Completing the square for H₅⁴⁺ as a bow tie

Nucleus 1 (charge 1) is at (0,0,0); nuclei 2,3 (charge 1) are at height z = 1.5, 1.25 from the z axis, at azimuths 0° and 180°; nuclei 4,5 (charge 1) are at height z = −1.5, 1.25 from the z axis, at azimuths 0° and 180°. They are held fixed. An electron in ℝ³, at distances r₁, …, r₅ from them, has H = −½Δ − 1/r₁ − … − 1/r₅ in atomic units. We bound its ground energy E from below by an inequality that holds point by point.

Bounds are rounded outwards (lower ones down, upper ones up), and the proved floor on W also leaves a small margin. Gaps, and the percentages of them closed, come from the printed numbers.

For any real vector field F, ‖∇ψ + Fψ‖² ≥ 0 shows that E is at least the infimum of W = V + ½div F − ½|F|², V being H's potential. With unit vectors uᵢ pointing away from the nuclei, div uᵢ = 2/rᵢ. So F = u₁ + u₂ + u₃ + u₄ + u₅ cancels V exactly, but reaches |F| = 5 far away and proves only E ≥ −12.5.

The point group D₂h makes the sites within {2–5} equivalent. The distances are
site | to 1 | to 2 | to 3 | to 4 | to 5
1 | 0 | 1.95 | 1.95 | 1.95 | 1.95
2 | 1.95 | 0 | 2.5 | 3 | 3.91

Keep those cusps but let F = Σ fᵢuᵢ weaken with tᵢ = rᵢ/(rᵢ + 2). Then V + ½div F = Σ [(fᵢ − Zᵢ)/rᵢ + ½uᵢ·∇fᵢ], Zᵢ being the charges. Tuning the coefficients, and then searching among round ones nearby, gives
f₁ = 1 − 0.5t₁ + 1.3t₁² + 3t₁(t₂+t₃+t₄+t₅),
f₂ = 1 − 2.8t₂ − 4.3t₂² + 2.1t₂t₁ + 0.8t₂t₃ + 0.9t₂t₄ − 0.6t₂t₅,
and the others by symmetry. Far away every t is 1, so Σ fᵢ = 13.8 + 4×(−2.9) = 2.2 and W = −2.42. At some nearer points, in floating point, with W from the two rounded columns before it:
point | all tᵢ | all fᵢ | V + ½div F | ½F² | W
midway 1–2 | 0.33 0.33 0.50 0.54 0.59 | 2.91 0.02 −0.91 −1.13 −1.37 | −2.278 | 0.182 | −2.460
midway 2–3 | 0.43 0.38 0.38 0.62 0.62 | 3.61 −0.18 −0.18 −1.45 −1.45 | −2.150 | 0.438 | −2.588
midway 2–4 | 0.38 0.43 0.59 0.43 0.59 | 3.36 −0.43 −1.33 −0.43 −1.33 | −2.029 | 0.585 | −2.614
2 beyond 2, seen from the centroid | 0.66 0.50 0.67 0.70 0.75 | 6.46 −0.42 −1.44 −1.65 −1.80 | −0.982 | 1.062 | −2.044
At a nucleus W stays finite, but can depend on the direction of approach: −2.45 at 1 and −2.37 ± 0.06 at 2. The lowest value that a search finds is −2.6215, at the distances 1.2, 2.9, 2.9, 1.5, 1.5 from the nuclei. Points prove nothing between them, so interval arithmetic covers space, up to symmetry, with about 600000 boxes, and proves W ≥ −2.623 in all of them and beyond. Hence E ≥ −2.623.

W is concave in the coefficients, so tuning them is a convex problem. The proved floors below come from unrounded coefficients, tuned with a penalty on their size and a margin far away to spare boxes; the last column is the optimum without those, on sample points and uncertified. If ten million boxes give no proof, the penalty is raised, and the table counts only the last try. Gaps are measured from the top of −2.5392 ≤ E ≤ −2.5377, which 18 Sturmian shells give in 2.5 s.
terms in fᵢ | coefficients | E ≥ | gap/(−E) | boxes | time | optimum
tᵢ | 2 | −3.67 | 45% | 2000 | 0.5 s | −3.66
up to tᵢ² | 4 | −3.19 | 26% | 20000 | 0.3 s | −3.17
up to tᵢ⁴ | 8 | −2.81 | 11% | 300000 | 0.6 s | −2.80
up to tᵢ², tᵢtⱼ | 9 | −2.592 | 2.1% | 2000000 | 5.4 s | −2.590
up to tᵢ³, tᵢtⱼ | 11 | −2.575 | 1.5% | 2000000 | 5.2 s | −2.572
up to tᵢ⁴, tᵢtⱼ, tᵢ²tⱼ, tᵢtⱼ² | 23 | −2.555 | 0.68% | 8000000 | 25 s | −2.544

From the optimum −3.17, two more powers of tᵢ close 59% of the gap, and the products tᵢtⱼ instead close 92%. Leaving out one product and its symmetric partners lowers the optimum −2.590 to −2.669 for t₁t₂ (1.95 apart), but widens the fourth row's optimal gap by under a fifth for t₂t₃ (2.5 apart), t₂t₄ (3 apart) or t₂t₅ (3.91 apart).